A ground-state bootstrap for a spin-½ chain with XXZ, ZXX and YIY terms

Each site n ∈ ℤ has a spin ½, with Pauli matrices Xₙ, Yₙ, Zₙ, and

H = Σₙ [−XₙXₙ₊₁Zₙ₊₂ − ZₙXₙ₊₁Xₙ₊₂ + 0.5 YₙYₙ₊₂].

Without a trial state, bound ⟨XₙXₙ₊₁Zₙ₊₂⟩ and the energy per site, e, in every translation-invariant ground state.

Bounds are rounded outwards (lower ones down, upper ones up). Widths and percentages come from the printed bounds.

A ground state is stationary and no local operator A can lower its energy, so ⟨[H, A]⟩ = 0 and ⟨A†[H, A]⟩ ≥ 0. Here

[H, Xₙ] = 2i(−0.5Yₙ₋₂Zₙ − 0.5ZₙYₙ₊₂ − Xₙ₋₂Xₙ₋₁Yₙ − YₙXₙ₊₁Xₙ₊₂),
[H, Yₙ] = 2i(Xₙ₋₂Xₙ₋₁Xₙ − Zₙ₋₂Xₙ₋₁Zₙ − Xₙ₋₁ZₙZₙ₊₁ − Zₙ₋₁ZₙXₙ₊₁ + XₙXₙ₊₁Xₙ₊₂ − ZₙXₙ₊₁Zₙ₊₂),
[H, Zₙ] = 2i(0.5Yₙ₋₂Xₙ + 0.5XₙYₙ₊₂ + Zₙ₋₂Xₙ₋₁Yₙ + Xₙ₋₁YₙZₙ₊₁ + Zₙ₋₁YₙXₙ₊₁ + YₙXₙ₊₁Zₙ₊₂).

A semidefinite program over locally translation-invariant density matrices on three spins gives only ⟨XₙXₙ₊₁Zₙ₊₂⟩ ≥ −1. Each line adds one equation, or the real part of one inequality, rescaled and with its strings translated to the origin. It was picked for its gain and brevity, from up to 12 violated ones tried at that step. Its value at the previous optimum and the program's new bound follow. Any last steps that gained almost nothing are left out.
- A = Y₁Z₂: ⟨Y₁Y₃ − 3X₁X₂Z₃ − Z₁X₂X₃⟩ ≤ 0 (was 3.00), and now ⟨XₙXₙ₊₁Zₙ₊₂⟩ ≥ −0.501.

Starting afresh from e ≤ 2.501:
- A = Z₁: ⟨Y₁Y₃ − 2X₁X₂Z₃ − 2Z₁X₂X₃⟩ ≤ 0 (was 5.00), and now e ≤ 0.001.
No short condition was found that clearly improves ⟨XₙXₙ₊₁Zₙ₊₂⟩ ≤ 1.

The state may be averaged over complex conjugation and over the Pauli strings that commute with H, which settles many equations. With the remaining ones that fit the window (for single strings A within it), and the inequalities of all A on k adjacent spins, the bounds are as follows. Widths are those of e, relative to the estimate |e| ≈ 0.9082 from the trial state below.

spins | k | equations | ⟨XₙXₙ₊₁Zₙ₊₂⟩ | e | width / |e| | time
3 | 2 | 0 | −0.501 to 1 | −1.501 to 0.001 | 165% | 0.08 s
4 | 2 | 0 | −0.445 to 0.708 | −1.187 to 0.001 | 131% | 0.1 s
5 | 3 | 0 | −0.181 to 0.578 | −1.036 to −0.333 | 77% | 0.2 s
6 | 4 | 6 | −0.001 to 0.578 | −1.036 to −0.490 | 60% | 0.9 s
7 | 4 | 26 | −0.001 to 0.541 | −0.964 to −0.492 | 52% | 5 s

A matrix-product state of bond dimension 32 has ⟨XₙXₙ₊₁Zₙ₊₂⟩ = 0.4829 and proves e ≤ −0.9082. On seven spins:

conditions | ⟨XₙXₙ₊₁Zₙ₊₂⟩
equations only | −0.543 to 0.542
equations, k = 1 | −0.508 to 0.542
equations, k = 2 | −0.309 to 0.542
equations, k = 3 | −0.129 to 0.542
equations, k = 4 | −0.001 to 0.541
e ≤ −0.9082 only | 0.420 to 0.547
equations, k = 4, e ≤ −0.9082 | 0.432 to 0.541

The interval from commutators, of width 0.542, is 4.3 times wider than the one from the trial energy, of width 0.127. On seven spins positivity alone gives e ≥ −0.964, and commutators add nothing to these digits. Without a trial state, the best bounds are −0.001 ≤ ⟨XₙXₙ₊₁Zₙ₊₂⟩ ≤ 0.541 and −0.964 ≤ e ≤ −0.492. They come from the first table's row for seven spins. The programs' certificates are not printed.